Shooting with a truncated series for a quadratic-plus-octic potential on the line

(a) A particle on the line has H = −d²/dx² + V with V = 2x⁸ + x² (ħ²/2m = 1). E₀ is its lowest energy. Enclose E₀ with a few terms of a Taylor series.
(b) As in (a), with V = 2x⁸ + 2x².
(c) As in (a), with V = 2x⁸ + 9x².

Bounds are rounded outwards (lower ones down, upper ones up). Gaps and percentages come from the rounded numbers as printed.

(a) The ground state has no node, so work among even states. By symmetry all formulas are written for x > 0.

Solve (H − E)Pφ = 0 by a series P = Σcₙxⁿ with c₀ = 1, and cut it off, leaving (H − E)Pφ = Rφ. If P > 0 and R ≥ 0, Barta's inequality gives E₀ ≥ E. If R ≤ 0 up to a first zero of P, then Pφ cut off there is a trial state, and E₀ ≤ E.

With E = 4/3 and φ = e^(−3x²/2), n(n − 1)cₙ = (6n − 31/3)cₙ₋₂ − 8cₙ₋₄ + 2cₙ₋₁₀. So c₂ = (5/3)/2 = 5/6 and c₄ = (205/18 − 8)/12 = 61/216. Stopping there,
  P = 61x⁴/216 + 5x²/6 + 1 > 0
  R = 61x¹²/108 + 5x¹⁰/3 + 2x⁸ − 61x⁶/27 + 377x⁴/648 = x⁴(x² − 1/2)²(61x⁴/108 + 241x²/108 + 6563/3248) + (15125/7308)x⁴(x² − 127/660)² ≥ 0
so E₀ ≥ 4/3 > 1.33.

With E = 3/2 and φ = e^(−3x²/4), n(n − 1)cₙ = (3n − 6)cₙ₋₂ − (5/4)cₙ₋₄ + 2cₙ₋₁₀. So c₂ = 0/2 = 0, c₄ = (−5/4)/12 = −5/48, c₆ = (−5/4)/30 = −1/24, c₈ = (−3/4 + 25/192)/56 = −17/1536 and c₁₀ = (−17/64 + 5/96 + 2)/90 = 343/17280. Stopping there,
  P = 343x¹⁰/17280 − 17x⁸/1536 − x⁶/24 − 5x⁴/48 + 1 = (x² − 2)²(343x⁶/17280 + 4723x⁴/69120 + 877x²/5760 + 4001/17280) + 137x²/432 + 319/4320 > 0
  R = 343x¹⁸/8640 − 17x¹⁶/768 − x¹⁴/12 − 3223x¹²/13824 + 11231x¹⁰/18432 = x¹²(x² − 2)²(343x²/8640 + 4723/34560) + (877/2880)x¹⁰(x² − 4/3)² + 743x¹²/23040 + 56371x¹⁰/829440 ≥ 0
so E₀ ≥ 3/2 = 1.5.

With E = 2 and φ = e^(−3x²/4), n(n − 1)cₙ = (3n − 13/2)cₙ₋₂ − (5/4)cₙ₋₄ + 2cₙ₋₁₀. So c₂ = (−1/2)/2 = −1/4 and c₄ = (−11/8 − 5/4)/12 = −7/32. Stopping there,
  P(2) = 1 − 1 − 7/2 < 0
  −R = 7x¹²/16 + x¹⁰/2 − 2x⁸ − 35x⁶/128 + 141x⁴/64 = x⁶(x² − 1)²(7x²/16 + 11/8) + (5/16)x⁴(x² − 211/80)² + 599x⁴/20480 ≥ 0 up to x = 2
so E₀ ≤ 2.

So 1.50 ≤ E₀ ≤ 2.00, a gap of 30% of the zero-point energy. Numerically (uncertified) E₀ ≈ 1.641. On the same scale the lower bounds 1.33 and 1.50 miss it by 19% and 8.6%, and the upper by 22%.

(b) With E = 3/2 and φ = e^(−5x²/4), n(n − 1)cₙ = (5n − 9)cₙ₋₂ − (17/4)cₙ₋₄ + 2cₙ₋₁₀. So c₂ = 1/2 and c₄ = (11/2 − 17/4)/12 = 5/48. Stopping there,
  P = 5x⁴/48 + x²/2 + 1 > 0
  R = 5x¹²/24 + x¹⁰ + 2x⁸ − 85x⁶/192 + x⁴/16 = (7225/9216)x⁴(x² − 24/85)² + 5x¹²/24 + x¹⁰ + 11207x⁸/9216 ≥ 0
so E₀ ≥ 3/2 = 1.5.

With E = 2 and φ = e^(−x²), n(n − 1)cₙ = (4n − 8)cₙ₋₂ − 2cₙ₋₄ + 2cₙ₋₁₀. So c₂ = 0/2 = 0, c₄ = (−2)/12 = −1/6 and c₆ = (−8/3)/30 = −4/45. Stopping there,
  P(2) = 1 − 8/3 − 256/45 < 0
  −R = 8x¹⁴/45 + x¹²/3 − 98x⁸/45 + 9x⁶/5 = x⁸(x² − 1)²(8x²/45 + 31/45) + (6/5)x⁶(x² − 43/36)² + 19x⁶/216 ≥ 0 up to x = 2
so E₀ ≤ 2.

So 1.50 ≤ E₀ ≤ 2.00, a gap of 27% of the zero-point energy. Numerically (uncertified) E₀ ≈ 1.860. On the same scale the lower bound misses it by 19%, and the upper by 7.5%.

(c) With E = 3 and φ = e^(−3x²/2), n(n − 1)cₙ = (6n − 12)cₙ₋₂ + 2cₙ₋₁₀. So c₂ = 0/2 = 0 and c₄ = 0/12 = 0. Stopping there,
  P = 1 > 0
  R = 2x⁸ ≥ 0
so E₀ ≥ 3.

With E = 16/5 and φ = e^(−5x²/4), n(n − 1)cₙ = (5n − 107/10)cₙ₋₂ + (11/4)cₙ₋₄ + 2cₙ₋₁₀. So c₂ = (−7/10)/2 = −7/20 and c₄ = (−651/200 + 11/4)/12 = −101/2400. Stopping there,
  P(2) = 1 − 7/5 − 101/150 < 0
  −R = 101x¹²/1200 + 7x¹⁰/10 − 2x⁸ + 1111x⁶/9600 + 42593x⁴/24000 = x⁴(x² − 3/2)²(101x⁴/1200 + 381x²/400 + 1069/1600) + x⁴(26057/96000 − 221x²/9600) ≥ 0 up to x = 2
so E₀ ≤ 16/5 = 3.2.

So 3.000 ≤ E₀ ≤ 3.200, a gap of 6.4% of the zero-point energy. Numerically (uncertified) E₀ ≈ 3.1026. On the same scale the lower bound misses it by 3.3%, and the upper by 3.1%.